Particular solutions in a notched pentagon

The vertices are A(0, 0), B(3, 0), C(4, 2), D(2, 1) and E(0, 2), anticlockwise. Enclose the lowest eigenvalues of the continuum −∇² with hard walls.

Bounds are rounded outwards (lower ones down, upper ones up), and the relative error ε is rounded up.

In polar coordinates about a corner, with θ = 0 on the next side and continuous across the polygon, write [ν] = J_ν(2.6r) sin νθ. If ν is a multiple of 180°/angle, this vanishes on both adjacent sides. The sum u of the terms below solves −∇²u = 2.6²u exactly, and is fitted to be small on the walls. Every fit starts from an accurate finite-element estimate of the level.

corner | angle | terms | r, θ at (0.8, 0.8) | value there
A | 90° | 0.48[2] + 0.49[4] | 1.131, 45.0° | 0.233
B | 116.57° | 0.08[1.544] + 0.69[3.088] − 0.78[4.633] | 2.341, 96.6° | −0.384
C | 36.87° | −0.59[4.882] | 3.418, −6.0° | −0.018
D | 233.13° | 0.91[0.772] + 0.42[1.544] + 0.83[2.316] + 0.63[3.088] + 0.19[3.861] − 0.53[4.633] − 0.42[5.405] | 1.217, 36.0° | 0.805
E | 63.43° | 0.82[2.838] − 0.82[5.675] | 1.442, 33.7° | 0.362

side | u at its midpoint, corner by corner | proved bound on its size along the side
AB | −0.039 − 0.017 + 0.060 = 0.004 | 0.034
BC | −0.062 + 0.054 − 0.007 = −0.015 | 0.032
CD | −0.082 + 0.187 − 0.080 = 0.025 | 0.028
DE | −0.059 − 0.063 + 0.104 = −0.018 | 0.050
EA | 0.148 − 0.129 − 0.005 = 0.014 | 0.060

On the disc of radius 0.7 about (0.8, 0.8), the angular mean of u is 0.998 J₀(2.6r), whose square integrates to 0.998²π×0.7²(J₀² + J₁²), with J₀ = 0.328 and J₁ = 0.582 at the rim. So ‖u‖ ≥ 0.827. Then ε = (wall maximum)√area/‖u‖ ≤ 0.060√5/0.827 ≤ 0.17, and Moler–Payne puts a level between 2.6²/(1 ± ε), in [5.77, 8.15]. It is λ₁, since finite elements prove λ₂ ≥ 9.65. Longer sums, with the wavenumber refitted, give:

terms | relative error ε | lower | upper | time
16 | 0.11 | 6.14 | 7.67 | 0.1 s
24 | 0.0026 | 6.814 | 6.850 | 0.2 s
32 | 0.00030 | 6.8299 | 6.8341 | 0.2 s
40 | 5.2×10⁻⁵ | 6.83162 | 6.83234 | 0.2 s
48 | 8.2×10⁻⁶ | 6.83192 | 6.83204 | 0.3 s

With one corner left out and all 32 terms placed at the others, ε is 0.30 without D (ν = 0.772), 0.0068 without B (ν = 1.544), 0.00082 without A (ν = 2), 0.00033 without E (ν = 2.838) and 0.00027 without C (ν = 4.882).

Higher levels are enclosed in the same way, and numbered by finite-element bounds on their neighbours.

level | the one before ≤ | the next ≥ | ε, 48 terms | enclosure
2 | 6.84 | 13.2 | 3.2×10⁻⁵ | 9.73772 to 9.73836
3 | 9.74 | 18.3 | 3.4×10⁻⁵ | 13.45024 to 13.45117
4 | 13.5 | 19.8 | 8.7×10⁻⁵ | 18.6329 to 18.6362